Effective mass along ∇y from the ground state's density, in a monoclinic lattice with space group P2

In the infinite continuum, H = −∇² + (∇²√ρ)/√ρ has ground state √ρ, where

ρ = 1 + 0.1 C₁ − 0.2 C₂ − 0.2 C₃ + 0.25 C₄
C₁ = cos y
C₂ = sin y
C₃ = cos x cos y
C₄ = cos z

The coordinates are the phases of the reciprocal basis vectors, in which ∇² = ∂x² + 0.5∂x∂z + 0.75∂y² + 2∂z². For small k along ∇y the lowest band is φ|k|². Bound φ = m/m*, which is also a mean-field condensate's superfluid fraction at this density.

Bounds are rounded outwards (lower ones down, upper ones up). Percentages come from the printed numbers.

For periodic u, the state √ρ exp(iκ(y + u)) has energy κ²J, where J = ⟨ρ|∇(y + u)|²⟩ is a mean over the cell. The best u is exact to order κ², so φ = min J/0.75. Subdividing the cell proves 0.38 ≤ ρ ≤ 1.62, so φ ≥ 0.38. By Cauchy–Schwarz, any conserved current also gives a lower bound. A uniform one gives φ ≥ 1/⟨1/ρ⟩ ≥ 0.92, and straight streamlines (Leggett) the mean of each line's harmonic mean, φ ≥ 0.96. At fixed y, ρ averages to 1 + 0.1 cos y − 0.2 sin y, so the best u(y) gives the harmonic mean of that, φ ≤ 0.975.

Any u has a residual r = ∇·ρ∇(y + u), and correcting it would lower J by exactly ⟨r (−∇·ρ∇)⁻¹ r⟩. Replacing ρ there by its extremes puts the minimum between J − R/0.38 and J − R/1.62, where R = ⟨r (−∇²)⁻¹ r⟩. These 13 waves are needed, with −∇²f = tf:

wave | t | mean square
f₁ = cos y | 0.75 | 1/2
f₂ = sin y | 0.75 | 1/2
f₃ = cos x sin y | 1.75 | 1/4
f₄ = cos x | 1 | 1/2
f₅ = cos y cos z | 2.75 | 1/4
f₆ = sin y cos z | 2.75 | 1/4
f₇ = cos 2y | 3 | 1/2
f₈ = sin 2y | 3 | 1/2
f₉ = cos(x − z) sin y | 3.25 | 1/4
f₁₀ = cos x cos 2y | 4 | 1/4
f₁₁ = cos x sin 2y | 4 | 1/4
f₁₂ = cos(x + z) sin y | 4.25 | 1/4
f₁₃ = cos 2x sin 2y | 7 | 1/4

∇y·∇C₁ = −0.75 f₂, ∇y·∇C₂ = 0.75 f₁, ∇y·∇C₃ = −0.75 f₃ and ∇y·∇C₄ = 0. So u = 0 has r = −0.15 f₁ − 0.075 f₂ + 0.15 f₃ and R = 0.15²×(1/2)/0.75 + 0.075²×(1/2)/0.75 + 0.15²×(1/4)/1.75 ≈ 0.02196, giving 0.922 ≤ φ ≤ 0.982, which gains nothing from below. Next vary u in f₁, f₂ and f₃.

−∇·(C₁∇f₁) = (3/4) f₇
−∇·(C₂∇f₁) = (3/4) f₈
−∇·(C₃∇f₁) = (3/4) f₁₀
−∇·(C₄∇f₁) = (3/4) f₅
−∇·(C₁∇f₂) = (3/4) f₈
−∇·(C₂∇f₂) = −(3/4) f₇
−∇·(C₃∇f₂) = (3/4) f₁₁
−∇·(C₄∇f₂) = (3/4) f₆
−∇·(C₁∇f₃) = (5/4) f₁₁
−∇·(C₂∇f₃) = (1/2) f₄ − (5/4) f₁₀
−∇·(C₃∇f₃) = (3/8) f₈ + (7/8) f₁₃
−∇·(C₄∇f₃) = (3/4) f₉ + f₁₂

With coefficients c₁, c₂ and c₃, J = 0.75 + 0.15 c₁ + 0.075 c₂ − 0.075 c₃ + 0.375 c₁² + 0.375 c₂² + 0.4375 c₃². Near its minimum, u = −0.2 f₁ − 0.1 f₂ + 0.09 f₃ has J ≈ 0.72804 and
r = −0.0075 f₃ + 0.009 f₄ + 0.0375 f₅ + 0.01875 f₆ + 0.03 f₇ − 0.01575 f₈ − 0.016875 f₉ − 0.0525 f₁₀ − 0.02625 f₁₁ − 0.0225 f₁₂ + 0.01575 f₁₃.
Then R ≈ 0.000676 (its largest parts being 25% from f₁₀, 22% from f₇ and 19% from f₅), so 0.9683 ≤ φ ≤ 0.9702. The best u has the symmetry of ∇y·∇ρ, and all such waves up to a cutoff give:

symmetrized waves in u | J/0.75 ≤ | φ ≥ | φ ≤ | width/(1 − φ) | time
5 with t ≤ 1.75 | 0.9707 | 0.9684 | 0.9702 | 6.0% | 1 ms
13 with t ≤ 3.25 | 0.97016 | 0.96921 | 0.96994 | 2.4% | 0.9 ms
30 with t ≤ 6.5 | 0.969796 | 0.969713 | 0.969777 | 0.21% | 5 ms
69 with t ≤ 10.75 | 0.9697618 | 0.9697565 | 0.9697606 | 0.014% | 2 ms
153 with t ≤ 19.75 | 0.96975949 | 0.96975924 | 0.96975943 | 0.00063% | 7 ms

So 1.03118357 ≤ m*/m ≤ 1.03118379. Second order in ρ − 1 gives 1 − 0.02196/0.75, which is provably too high, by about 3.2% of 1 − φ. Along ∇x, φ lies in [0.9930, 0.9931], so that direction is lighter. Along ∇z, φ lies in [0.9671, 0.9672], so that direction is heavier.

Changing the modulation gives:

ρ | second order | certified φ
1 + 0.05 C₁ − 0.1 C₂ − 0.1 C₃ + 0.125 C₄ | 0.9927 | [0.9926, 0.9927]
1 − 0.2 C₂ − 0.2 C₃ + 0.25 C₄ | 0.9757 | [0.9750, 0.9751]
1 + 0.1 C₁ − 0.2 C₃ + 0.25 C₄ | 0.9907 | [0.9904, 0.9905]
1 + 0.1 C₁ − 0.2 C₂ + 0.25 C₄ | 0.9750 | [0.9744, 0.9745]
1 + 0.1 C₁ − 0.2 C₂ − 0.2 C₃ | 0.9707 | [0.9700, 0.9701]